Stability against breakup of a biexciton with hole mass 3 and electron masses 2 and 1

Four point charges move in continuous three-dimensional space, with H = Σ pᵢ²/2mᵢ + Σᵢ<ⱼ qᵢqⱼ/rᵢⱼ and ħ = 1. Particles 1 to 4 have charges +1, +1, −1, −1 and masses 3, 3, 2, 1. E is the bottom of the spectrum, at zero total momentum, with identical particles symmetric in space. Labels such as 13 name groups of particles. Is there a bound state, and by how much?

All bounds are rounded outwards (lower ones down, upper ones up), with T and the required −V rounded up. Percentages come from the printed numbers and, except the first trial function's, are rounded down.

By the HVZ theorem the continuum starts at the lowest breakup into two fragments. A trial energy proves binding only against lower bounds on those. A fragment with no attraction counts as 0, and a pair with attraction −g/r and ν = 1/mᵢ + 1/mⱼ has −g²/(2ν). Triples are bounded below by a verified local energy (Barta) or by their pairs. Upper bounds come from Gaussians or from their own breakups. Rounded outwards:
13, 23: g = 1, ν = 5/6, energy −0.6
14, 24: g = 1, ν = 4/3, energy −0.375
123: [−0.63489, −0.63176], at least 5.2% below its pair 13
124: [−0.40201, −0.40026], at least 6.7% below its pair 14
134, 234: [−0.60085, −0.60000], not shown to be below its pair 13

The breakups, up to symmetry, are:
fragments | their charges | energy
13 + 24 | 0, 0 | −0.975
123 + 4 | +1, −1 | [−0.63489, −0.63176]
134 + 2 | −1, +1 | [−0.60085, −0.60000]
124 + 3 | +1, −1 | [−0.40201, −0.40026]
12 + 34 | +2, −2 | 0
The lowest is 13 + 24.

A first trial function is exp(−Σ aᵢⱼrᵢⱼ²), with a₁₃ = a₂₃ = 0.18, a₁₄ = a₂₄ = 0.065 and the rest zero. Its kinetic energy is (3/2)Σaν ≈ (3/2)(2 × 0.18 × 5/6 + 2 × 0.065 × 4/3) ≈ 0.710. Each ⟨1/r⟩ is √(8/(πΩ)), where Ω is the pair's resistance in a network of conductances aᵢⱼ: Ω₁₂ = 8.163, Ω₁₃ = Ω₂₃ = 4.819, Ω₁₄ = Ω₂₄ = 9.733, Ω₃₄ = 10.47. The potential energy is 0.5585 − 2 × 0.7269 − 2 × 0.5115 + 0.4932 ≈ −1.425. The total, about −0.715, is 27% short of −0.97500.

Sums of such Gaussians, symmetrized and with every aᵢⱼ locally optimized as a random search adds terms, under a growing cap on their widths, give in ball arithmetic the upper bounds U. Margins are relative, and rounded down.
Gaussians | U | margin below −0.97500 | seconds
1 | −0.831 | −14.8% | 0.03
3 | −0.951 | −2.47% | 0.07
8 | −0.993 | 1.84% | 0.2
20 | −1.00863 | 3.44% | 0.7
60 | −1.01175 | 3.76% | 1.9
200 | −1.01202 | 3.79% | 11

U first passes −0.97500 with eight Gaussians. The system is bound, by at least 0.0370. A separate splitting of H into triples gives E ≥ −1.1418, so the binding energy is at most 0.167.

In the last trial state (⟨1/r⟩ is rounded so as to raise the energy, and ⟨r⟩ is uncertified):
pairs | qᵢqⱼ | ⟨1/r⟩ | ⟨r⟩ | ⟨r⟩ of the pair alone
12 | +1 | 0.46147 | 2.81 | –
13, 23 | −1 | 0.85853 | 2.00 | 1.25
14, 24 | −1 | 0.59484 | 2.57 | 2.00
34 | +1 | 0.42124 | 3.15 | –
Its potential energy is thus V ≤ −2.0240, and its kinetic energy is found to be T ≤ 0.54029/m₁ + 0.54029/m₂ + 0.73342/m₃ + 0.28513/m₄. For other masses the same state, best dilated, gives E ≤ −V²/(4T). That proves binding if it's below each breakup whose fragments don't have opposite charges, since a 1/r tail binds any that do. For example:
change | T | E ≤ | those breakups ≥ | verdict
m₁ × 0.8 | 1.0571 | −0.9688 | −0.9530 (14 + 23) | bound
m₁ × 1.25 | 0.97602 | −1.0493 | −1.0272 (13 + 24) | bound
m₃ × 0.8 | 1.1038 | −0.9278 | −0.8968 (13 + 24) | bound
m₃ × 1.25 | 0.93870 | −1.0910 | −1.0569 (13 + 24) | bound
m₄ × 0.8 | 1.0834 | −0.9453 | −0.9158 (13 + 24) | bound
m₄ × 1.25 | 0.95501 | −1.0723 | −1.0412 (13 + 24) | bound
m₁ and m₂ × 0.8 | 1.1021 | −0.9292 | −0.8984 (13 + 24) | bound
m₁ and m₂ × 1.25 | 0.94000 | −1.0895 | −1.0470 (13 + 24) | bound
At the original masses it's enough that −V ≥ 1.9868 > √(4 × 1.0121 × 0.97500). The repulsions add up to at most 0.8828 and can only raise thresholds, so they could all be 4.2% stronger.

Suppose that only one level of the trial state's symmetry lay below ρ = −0.97500, which isn't proved. With the state's variance of 0.0225 and ρ − U ≥ 0.0370, Temple's inequality would give E ≥ −1.0120210 − 0.0225/0.0370 ≥ −1.621, no better than −1.1418. A further calculation, which weights the residual by the inverse kinetic energy (Lehmann and Goerisch), would give −1.012604. Without the hypothesis, this shows only that some level lies between that value and ρ.